Testing a 2-RDM bound against second-order perturbation theory: 8 electrons in 8 orbitals of germene with its C–Ge bond stretched to 3.25 Å

Germene (CH₄Ge, SMILES C=[GeH2]), with its C–Ge bond stretched from 1.80 to 3.25 Å. Bond lengths in Å: C–H3, C–H4 1.08. We keep 8 electrons in 8 localized RHF/def2-SVP orbitals, and freeze the other 34. Filled in the mean field: 1 = σ(C–H3), 2 = σ(C–H4), 3 = sp(C), 4 = sp(Ge). Empty: 5 = p(C), 6 = p(Ge), 7 = σ*(C–H3), 8 = σ*(C–H4).

H = Σ h_pq E_pq + ½ Σ (pq|rs)(E_pq E_rs − δ_qr E_ps), where E_pq = a_p†a_q + b_p†b_q, and a and b annihilate up and down electrons. Our bounds are for this finite model, defined by these rounded integrals, with h_pq = h_qp, (pq|rs) = (qp|rs) = (rs|pq) and all others zero. Repulsion integrals under 15 were replaced by their mean field. All energies are in millihartree.
h11 = −3400, h22 = −3400, h33 = −3133, h44 = −1920, h55 = −3153, h66 = −1558, h77 = −2510, h88 = −2510, h12 = −161, h13 = −86, h14 = −6, h17 = −404, h18 = −34, h23 = −86, h24 = −6, h27 = −34, h28 = −404, h34 = −46, h35 = 34, h36 = 180, h37 = 1, h38 = 1, h45 = 164, h46 = −56, h56 = 6, h57 = 16, h58 = 16, h67 = 11, h68 = 11, h78 = 26
(11|11) = 713, (11|22) = 408, (11|33) = 429, (11|44) = 168, (11|55) = 493, (11|66) = 149, (11|77) = 639, (11|88) = 414, (22|22) = 713, (22|33) = 429, (22|44) = 168, (22|55) = 493, (22|66) = 149, (22|77) = 414, (22|88) = 639, (33|33) = 617, (33|44) = 217, (33|55) = 525, (33|66) = 194, (33|77) = 442, (33|88) = 442, (44|44) = 433, (44|55) = 197, (44|66) = 344, (44|77) = 168, (44|88) = 168, (55|55) = 603, (55|66) = 171, (55|77) = 486, (55|88) = 486, (66|66) = 360, (66|77) = 150, (66|88) = 150, (77|77) = 630, (77|88) = 420, (88|88) = 630
(12|12) = 15, (13|13) = 23, (15|15) = 41, (17|17) = 151, (18|18) = 21, (23|23) = 23, (25|25) = 41, (27|27) = 21, (28|28) = 151, (35|35) = 62, (37|37) = 31, (38|38) = 31, (46|46) = 59, (57|57) = 29, (58|58) = 29, (78|78) = 21
(11|12) = 17, (11|23) = −20, (11|27) = 33, (11|28) = 94, (11|36) = −40, (11|37) = 39, (11|38) = −39, (11|45) = −32, (22|12) = 17, (22|13) = −20, (22|17) = 94, (22|18) = 33, (22|36) = −40, (22|37) = −39, (22|38) = 39, (22|45) = −32, (33|13) = 28, (33|17) = 101, (33|18) = −23, (33|23) = 28, (33|27) = −23, (33|28) = 101, (33|36) = −56, (33|45) = −32, (33|46) = 28, (33|78) = −42, (44|17) = 15, (44|28) = 15, (44|35) = −17, (44|36) = 17, (44|45) = 28, (55|12) = 15, (55|13) = 19, (55|17) = 115, (55|23) = 19, (55|28) = 115, (55|36) = −49, (55|45) = −40, (55|46) = 18, (66|36) = 18, (66|45) = 21, (77|27) = 23, (77|28) = 98, (77|36) = −41, (77|37) = 28, (77|38) = −25, (77|45) = −31, (77|46) = 15, (88|17) = 98, (88|18) = 23, (88|36) = −41, (88|37) = −25, (88|38) = 28, (88|45) = −31, (88|46) = 15
(13|17) = 16, (13|18) = −15, (13|37) = 18, (13|38) = −15, (15|25) = 20, (15|35) = 26, (15|57) = 30, (17|28) = 39, (18|78) = 17, (23|27) = −15, (23|28) = 16, (23|37) = −15, (23|38) = 18, (25|35) = 26, (25|58) = 30, (27|78) = 17, (35|57) = 18, (35|58) = 18, (37|38) = −22

To see why a bound on the energy E of the lowest singlet is loose, we weaken the correlation. Let F = Σ ε_p n_p, where ε is the diagonal of the Fock matrix, and replace H by F + λ(H − F). Does the bound get the energy right to second order in λ, and which conditions make it do so? The variational 2-RDM (two-electron reduced density matrix) lower bound, or bootstrap, is a semidefinite program. Its unknowns are the one- and two-body moments (expectation values), and it minimizes ⟨H⟩ under conditions that the true state meets. The moments that it finds, the minimizer, need not be those of any state. They can be taken real, and averaged over spin rotations. We start with the sum rules ⟨N⟩ = 8, ⟨E_pq N⟩ = 8⟨E_pq⟩ and ⟨S²⟩ = 0, and with ⟨O†O⟩ ≥ 0 for every O that removes two electrons (the P condition), adds two (Q) or moves one (G). At each step we try further conditions, shortlist them by their results, and from that list keep the cheapest that gains at least half as much as the best, as λ → 0 when we aim at weak coupling and otherwise at λ = 1. But if we aim at weak coupling and some get the second order right, we keep the cheapest of those.

For orbital 1, say, α1 = a1†a1, β1 = b1†b1, α1′ = 1 − α1, n1 = E11, m1 = 2 − n1, S1 is its spin, and d1 projects on double occupation. A configuration lists the number of electrons in each orbital. The upper bound comes from a trial state, here the lowest singlet eigenvector, at −14130.475. Its main configurations, with their weights rounded down, are 22220000 91.4%, 22022000 3.5%, 22200200 2.0%, 02220020 0.66%, 20220002 0.66%, 22111100 0.48%. Numbers are computed in floating point unless they are called proved. Proved bounds are rounded outwards. Unproved energies and gains can be off by 1 in their last digit, as we round them so that they add up. Working uses the printed numbers, an expectation value given without working uses the unrounded moments, and a 0 may be a small number rounded.

The ε_p = h_pp + Σ_i [2(pp|ii) − (pi|pi)], summed over filled i, are −715, −715, −412, −381, 119, 55, 613 and 613. The mean-field determinant has ⟨H⟩ = −14076.
Second-order perturbation theory lowers the energy by λ² times the sum over excitations of a squared matrix element divided by the rise in F. That is 151²/2656 ≈ 8.58 for 11→77, 151²/2656 ≈ 8.58 for 22→88, 59²/872 ≈ 3.99 for 44→66, 62²/1062 ≈ 3.62 for 33→55, 4·39²/2656 ≈ 2.29 for 12→78, 41²/1668 ≈ 1.01 for 11→55, 41²/1668 ≈ 1.01 for 22→55, 2·26²/1365 ≈ 0.99 for 13→55 and 3.24 for the rest, which add up to 33.31.

At λ = 1, ½ and ¼, the lowest singlet's energy less the determinant's, divided by λ², is −54.475, −40.157 and −36.322. The gaps that P, Q and G leave, divided by λ², are 27.464, 5.337 and 3.877. Their limit as λ → 0 comes from another semidefinite program, for the first- and second-order changes in the moments, and is 3.025. It isn't zero, so P, Q and G get even the second-order energy wrong.

Step 1. We aim at weak coupling, and look at λ = ¼, with the lowest eigenvector there as the trial state. We show a few of the moments, rounded, in units of 10⁻⁶. We mostly pick ones that differ a lot from the trial state's, or that a test below depends on.
moment | meaning | trial state | minimizer
d8 | σ*(C–H4) doubly occupied | 258 | 319
m1n7 | holes in σ(C–H3) times electrons in σ*(C–H3) | 1014 | 1318
m2n7 | holes in σ(C–H4) times electrons in σ*(C–H3) | 74 | 403
m4n5 | holes in sp(Ge) times electrons in p(C) | 1 | 776
n5n6 | electrons in p(C) times electrons in p(Ge) | 1 | 739
E71² | a pair from σ(C–H3) to σ*(C–H3) | −30904 | −33886
E82E17 | electrons from σ(C–H4) to σ*(C–H4) and from σ*(C–H3) to σ(C–H3) | 470 | 567
Against the trial state, the minimizer changes the terms of H that move no electrons by +0.270. Among the others, it saves most on moving a pair from σ(C–H3) to σ*(C–H3) (−0.113), then a pair from σ(C–H4) to σ*(C–H4) (−0.113), then two electrons from sp(C) to σ*(C–H3) and σ*(C–H4) (−0.108).
With K = n5 + n6 + n7 + n8 electrons excited, ⟨K(K − 1)⟩/⟨K⟩ would be 1 for double excitations alone. It is 1.00 in the trial state and 2.58 in the minimizer, whose excitations come in larger bunches.

To leading order, a double excitation's probability is the square of its amplitude, the moment that moves two electrons from given filled to given empty spin orbitals. So the sum of those squares, divided by half the number of excited electrons, should be at most 1 to that order. It is 0.998 in the trial state and 1.094 in the minimizer, which gets more amplitude than it pays for in excited electrons.

To find the numbered tests, we scan thousands of simple inequalities at the minimizer, and pick a few that it breaks, favouring short ones with a large estimated gain.

Erdahl's T1 condition is ⟨O†O + OO†⟩ ≥ 0 for any sum O of products of three annihilators. The three-body terms cancel.
(1) This tests the amplitude for moving two electrons from σ(C–H4) and σ*(C–H3) to σ(C–H3) and σ*(C–H4) with the T1 operators u = a1a2b7, v = a1b1a8 and w = b1a2a7, writing (u,v) for ⟨u†v + vu†⟩.
(u,u) = ⟨α1α2β7 + α1′α2′β7′⟩ = ⟨β7 + α1′α2′ − α1′β7 − α2′β7⟩ = 344 + 81 − 318 − 107 = 0
(v,v) = ⟨α1β1α8 + α1′β1′α8′⟩ = ⟨α8 + α1′β1′ − α1′α8 − β1′α8⟩ = 344 + 347 − 94 − 107 = 490
(w,w) = ⟨β1α2α7 + β1′α2′α7′⟩ = ⟨α7 + β1′α2′ − β1′α7 − α2′α7⟩ = 344 + 95 − 318 − 94 = 27
(u,v) = ⟨−a8†b1†b7a2⟩ = −146
(u,w) = ⟨−a1†b7†b1a7⟩ = −22
(v,w) = ⟨−a1†a8†a7a2⟩ = 137
For O = 2u + v − w, (O,O) = 4(0) + 490 + 27 + 4(−146) − 4(−22) − 2(137) = −253, which is impossible. The trial state gives 227.

T2 is like T1, but for products of a creator followed by two annihilators.
(2) This tests the amplitude for moving two electrons from σ(C–H4) and σ*(C–H3) to σ(C–H3) and σ*(C–H4) with the T2 operators u = b8†a7a8, v = b7†a7a8 and w = b2†a1a8.
(u,u) = ⟨α7α8β8′ + α7′α8′β8⟩ = ⟨β8 + α7α8 − α7β8 − α8β8⟩ = 344 + 117 − 132 − 319 = 10
(v,v) = ⟨α7β7′α8 + α7′β7α8′⟩ = ⟨β7 − α7β7 + α7α8 − β7α8⟩ = 344 − 319 + 117 − 132 = 10
(w,w) = ⟨α1β2′α8 + α1′β2α8′⟩ = ⟨α1′ − α1′β2′ − α1′α8 + β2′α8⟩ = 376 − 95 − 94 + 318 = 505
(u,v) = ⟨b8†b7 − b8†b7α7 − b8†b7α8⟩ = −19 − (−20) − (−20) = 21
(u,w) = ⟨−a1†b8†b2a7⟩ = −146
(v,w) = ⟨−a7†b2†b7a1⟩ = −6
For O = 5u − 2v + w, (O,O) = 25(10) + 4(10) + 505 − 20(21) + 10(−146) − 4(−6) = −1061, which is impossible. The trial state gives 211. Mixing in 1061/1272 ≈ 83% of the trial state would repair it, so alone it can close at most that much of the gap.

T2′ extends T2 by letting each of its two squares add its own single annihilators, on any of the same orbitals, to O. Braces limit O to some orbitals. Three sets in braces give the orbitals for each of O's three factors. Doublet or quartet limits O to that spin. We can ask that a few orbitals have a positive reduced density matrix, with only the electron numbers and spins that the other orbitals can complete. Its higher moments are new unknowns, shared with any other condition on those orbitals.
A condition's cost is its number of Lagrange multipliers: one for an equation or inequality, and r(r + 1)/2 for each spin block with r rows, which makes 6304 for P, Q and G.
Several candidates are chosen in advance, with each factor on all the filled or all the empty orbitals. They include two blocks of T2′ that we already expect, together, to get the second order right. To search for good orbitals for another condition, we estimate the gains of many choices at the λ that we look at, solve with up to three of the most promising, and list the best at that λ. Other candidates may just take the orbitals of a numbered test. In all we solve with 16 conditions, and list 12.
condition | cost | gap/λ² at 1 | at ½ | at ¼ | as λ → 0
(2) alone | 1 | 27.457 | 5.083 | 3.629 | 2.828
density matrix of {1,2,7,8} | 945 | 23.643 | 2.214 | 1.071 | 0.391
T2 on {1,2,3,4}†{5,6,7,8}{5,6,7,8} | 2380 | 27.464 | 5.337 | 3.877 | 3.025
T1 on {1,2,3,5,7,8} | 2695 | 17.863 | 1.516 | 1.002 | 0.789
T2′ on {1,2,7,8} | 2928 | 25.325 | 2.734 | 1.483 | 0.735
T2′ on {1,2,3,4}†{5,6,7,8}{5,6,7,8} | 3540 | 26.411 | 3.169 | 1.760 | 1.110
T2′ on {5,6,7,8}†{1,2,3,4}{1,2,3,4} | 3540 | 26.717 | 3.264 | 1.831 | 1.018
T2′ on {1,2,3,7}†{1,3,8}{2,3,7} | 3609 | 21.717 | 2.278 | 1.584 | 1.236
T2′ on {1,2,3,4}†{5,6,7,8}{5,6,7,8} plus T2′ on {5,6,7,8}†{1,2,3,4}{1,2,3,4} | 7080 | 25.858 | 1.679 | 0.596 | 0.000
T2 on {5,6,7,8}†{1,2,3,4}{5,6,7,8} | 10336 | 25.300 | 3.498 | 2.105 | 1.370
T2 on {1,2,3,4}†{1,2,3,4}{5,6,7,8} | 10336 | 24.521 | 3.700 | 2.356 | 1.736
doublet T1 | 14196 | 8.093 | 1.340 | 0.891 | 0.741
The cheapest that gets the second order right, to these digits, is T2′ on {1,2,3,4}†{5,6,7,8}{5,6,7,8} plus T2′ on {5,6,7,8}†{1,2,3,4}{1,2,3,4}. We keep T2′ on {1,2,3,4}†{5,6,7,8}{5,6,7,8} plus T2′ on {5,6,7,8}†{1,2,3,4}{1,2,3,4}.

Step 2. We aim at full strength, and look at λ = 1. The unit is now 10⁻⁴.
moment | meaning | trial state | minimizer
m3n6 | holes in sp(C) times electrons in p(Ge) | 120 | 5461
m4n6 | holes in sp(Ge) times electrons in p(Ge) | 928 | 4631
S3·S6 | spin correlation of sp(C) and p(Ge) | −41 | −2854
S4·S5 | spin correlation of sp(Ge) and p(C) | −35 | −2611
E63 | an electron from sp(C) to p(Ge) | 545 | 2058
Against the trial state, the minimizer changes the terms of H that move no electrons by +120.22. Among the others, it saves most on moving an electron from sp(C) to p(Ge) (−35.79), then an electron from sp(Ge) to p(C) (−27.19), then an electron from σ(C–H3) to sp(C) (−14.36).
⟨K(K − 1)⟩/⟨K⟩ is 1.35, against 1.09 in the trial state.

(3) This tests the amplitude for moving an electron from sp(C) to p(Ge) with the T1 operators u = a3a4b6, v = a3b4a6 and w = a4a6b6.
(u,u) = ⟨α3α4β6 + α3′α4′β6′⟩ = ⟨β6 + α3′α4′ − α3′β6 − α4′β6⟩ = 2526 + 633 − 414 − 1429 = 1316
(v,v) = ⟨α3β4α6 + α3′β4′α6′⟩ = ⟨α6 + α3′β4′ − α3′α6 − β4′α6⟩ = 2526 + 1421 − 2317 − 1429 = 201
(w,w) = ⟨α4α6β6 + α4′α6′β6′⟩ = ⟨α4′ − α4′α6 − α4′β6 + α6β6⟩ = 2246 − 886 − 1429 + 374 = 305
(u,v) = ⟨−a4†b6†b4a6⟩ = 543
(u,w) = ⟨a6†a3α4′ − a6†a3β6⟩ = 345 − (−517) = 862
(v,w) = ⟨−a4†b6†b4a3⟩ = 74
For O = u − v − w, (O,O) = 1316 + 201 + 305 − 2(543) − 2(862) + 2(74) = −840, which is impossible. The trial state gives 17.

(4) X = α3′ + α4′ − α6 takes integer values, so X(X − 1) ≥ 0.
⟨½X(X − 1)⟩ = ⟨α6 + α3′α4′ − α3′α6 − α4′α6⟩ = 2526 + 633 − 2317 − 886 = −44, which is impossible. The trial state gives 1.3.

We solve with 8 conditions, and list 6.
condition | cost | gap/λ² at 1 | at ½ | at ¼ | as λ → 0
(3) with any coefficients | 6 | 24.551 | 1.636 | 0.592 | 0.000
(4) for every choice of orbitals | 56 | 25.710 | 1.659 | 0.593 | 0.000
density matrix of {3,4,5,6} | 945 | 14.746 | 1.437 | 0.529 | 0.000
T2 on {3,4,5,6}†{3,4,6}{3,4,5,6} | 2130 | 19.444 | 1.508 | 0.539 | 0.000
T1 on {1,2,3,4}{5,6,7,8}{5,6,7,8} | 2380 | 23.167 | 1.276 | 0.452 | 0.000
quartet T2 on {2,3,4,5,6,8} | 4095 | 17.006 | 1.345 | 0.472 | 0.000
We keep the density matrix of {3,4,5,6}.

Step 3. We aim at full strength, and look at λ = 1.
moment | meaning | trial state | minimizer
d8 | σ*(C–H4) doubly occupied | 78 | 143
m3n6 | holes in sp(C) times electrons in p(Ge) | 120 | 3028
S3·S6 | spin correlation of sp(C) and p(Ge) | −41 | −1689
S4·S5 | spin correlation of sp(Ge) and p(C) | −35 | −1662
E63 | an electron from sp(C) to p(Ge) | 545 | 1918
Against the trial state, the minimizer changes the terms of H that move no electrons by +77.28. Among the others, it saves most on moving an electron from sp(C) to p(Ge) (−17.18), then an electron from sp(Ge) to p(C) (−13.76), then an electron from sp(C) to sp(Ge) (−10.12).
⟨K(K − 1)⟩/⟨K⟩ is 1.34, against 1.09 in the trial state.

(5) This tests the amplitude for moving an electron from σ(C–H4) to σ*(C–H4) with the T2 operators u = b8†a2a8, v = b2†a2a8 and w = b5†a5a8.
(u,u) = ⟨α2α8β8′ + α2′α8′β8⟩ = ⟨α8 − α2′α8 + α2′β8 − α8β8⟩ = 158 − 151 + 145 − 143 = 9
(v,v) = ⟨α2β2′α8 + α2′β2α8′⟩ = ⟨α2′ − α2′β2′ − α2′α8 + β2′α8⟩ = 196 − 149 − 151 + 145 = 41
(w,w) = ⟨α5β5′α8 + α5′β5α8′⟩ = ⟨β5 − α5β5 + α5α8 − β5α8⟩ = 1915 − 337 + 88 − 106 = 1560
(u,v) = ⟨b8†b2α2′ − b8†b2α8⟩ = −19 − (−1) = −18
(u,w) = ⟨−a5†b8†b5a2⟩ = 217
(v,w) = ⟨−a2†b5†b2a5⟩ = −22
For O = 9u + 2v − w, (O,O) = 81(9) + 4(41) + 1560 + 36(−18) − 18(217) − 4(−22) = −2013, which is impossible. The trial state gives 299.

(6) This tests the amplitude for moving an electron from σ(C–H3) to sp(C) with the T1 operators u = a3a4a6, v = a1a4a6 and w = a2a4a6.
(u,u) = ⟨α3α4α6 + α3′α4′α6′⟩ = ⟨α6 + α3′α4′ − α3′α6 − α4′α6⟩ = 1626 + 298 − 1320 − 602 = 2
(v,v) = ⟨α1α4α6 + α1′α4′α6′⟩ = ⟨α6 + α1′α4′ − α1′α6 − α4′α6⟩ = 1626 + 96 − 103 − 602 = 1017
(w,w) = ⟨α2α4α6 + α2′α4′α6′⟩ = ⟨α6 + α2′α4′ − α2′α6 − α4′α6⟩ = 1626 + 96 − 103 − 602 = 1017
(u,v) = ⟨−a3†a1α4′ + a3†a1α6⟩ = −40 + 195 = 155
(u,w) = ⟨−a3†a2α4′ + a3†a2α6⟩ = −40 + 195 = 155
(v,w) = ⟨−a2†a1α4′ + a2†a1α6⟩ = −3 + (−13) = −16
For O = 10u − v − w, (O,O) = 100(2) + 1017 + 1017 − 20(155) − 20(155) + 2(−16) = −3998, which is impossible. The trial state gives 25.3.

We solve with 10 conditions, and list 8.
condition | cost | gap/λ² at 1 | at ½ | at ¼ | as λ → 0
(6) alone | 1 | 14.435 | 1.437 | 0.529 | 0.000
T2 on {2,5,8} | 423 | 14.426 | 1.432 | 0.528 | 0.000
density matrix of {1,3,7,8} | 945 | 11.162 | 0.769 | 0.257 | 0.000
T1 on {1,2,3,4}{1,2,3,4}{5,6,7,8} | 2380 | 12.466 | 0.896 | 0.327 | 0.000
T1 on {1,2,3,4}{5,6,7,8}{5,6,7,8} | 2380 | 13.169 | 1.041 | 0.388 | 0.000
T1 on {1,2,3,4,5,7,8} | 6958 | 5.642 | 0.346 | 0.133 | 0.000
T2 on {5,6,7,8}†{1,2,3,4}{5,6,7,8} | 10336 | 13.505 | 0.865 | 0.310 | 0.000
T2 on {1,2,3,4,7,8}†{1,2,3,7}{1,3,7,8} | 11421 | 7.747 | 0.206 | 0.063 | 0.000
We keep T1 on {1,2,3,4,5,7,8}.

Step 4. We aim at full strength, and look at λ = 1.
moment | meaning | trial state | minimizer
n6 | electrons in p(Ge) | 518 | 2301
S3·S6 | spin correlation of sp(C) and p(Ge) | −41 | −1077
S4·S5 | spin correlation of sp(Ge) and p(C) | −35 | −1055
E54 | an electron from sp(Ge) to p(C) | −359 | −1615
E63 | an electron from sp(C) to p(Ge) | 545 | 1800
Against the trial state, the minimizer changes the terms of H that move no electrons by +46.52. Among the others, it saves most on moving an electron from sp(C) to p(Ge) (−10.99), then an electron from sp(Ge) to p(C) (−8.96), then an electron from sp(C) to sp(Ge) (−6.35).

condition | cost | gap/λ² at 1 | at ½ | at ¼ | as λ → 0
T1 on {1,2,3,4}{5,6,7,8}{5,6,7,8} | 2380 | 5.551 | 0.346 | 0.133 | 0.000
quartet T2 on {1,2,3,4,5,7,8} | 10878 | 3.073 | 0.159 | 0.047 | 0.000
all of T1 | 15792 | 4.495 | 0.325 | 0.127 | 0.000
T2 on {1,2,3,5,7,8}†{1,2,3,5}{1,2,3,5,7,8} | 22098 | 3.207 | 0.153 | 0.039 | 0.000
We keep quartet T2 on {1,2,3,4,5,7,8}.

At λ = 1 the gap is now 3.073, and the error in the second-order energy has gone from 3.025 to 0.000. Leaving out each addition in turn would lose 0.265, 7.740, 3.153 and 2.569 at λ = 1. For comparison, P, Q and G would leave 7.366 with all of T1 at a cost of 15792, or 1.078 with all of T2′ at a cost of 164856.

For the conditions that we kept, the Lagrange multipliers write H as a constant plus terms with nonnegative expectation values (a sum-of-squares certificate, too long to print). Rounding them and the trial state, checking in exact arithmetic and rounding the result outwards proves −14133.549 ≤ E ≤ −14130.475.
Evaluating the certificate in the trial state shows where the remaining gap is, rounded so as to add up: 0.209 in P, 0.120 in Q, 0.764 in G, 0.150 in T2′ on {1,2,3,4}†{5,6,7,8}{5,6,7,8} plus T2′ on {5,6,7,8}†{1,2,3,4}{1,2,3,4}, 0.182 in the density matrix of {3,4,5,6}, 1.240 in T1 on {1,2,3,4,5,7,8} and 0.408 in quartet T2 on {1,2,3,4,5,7,8}.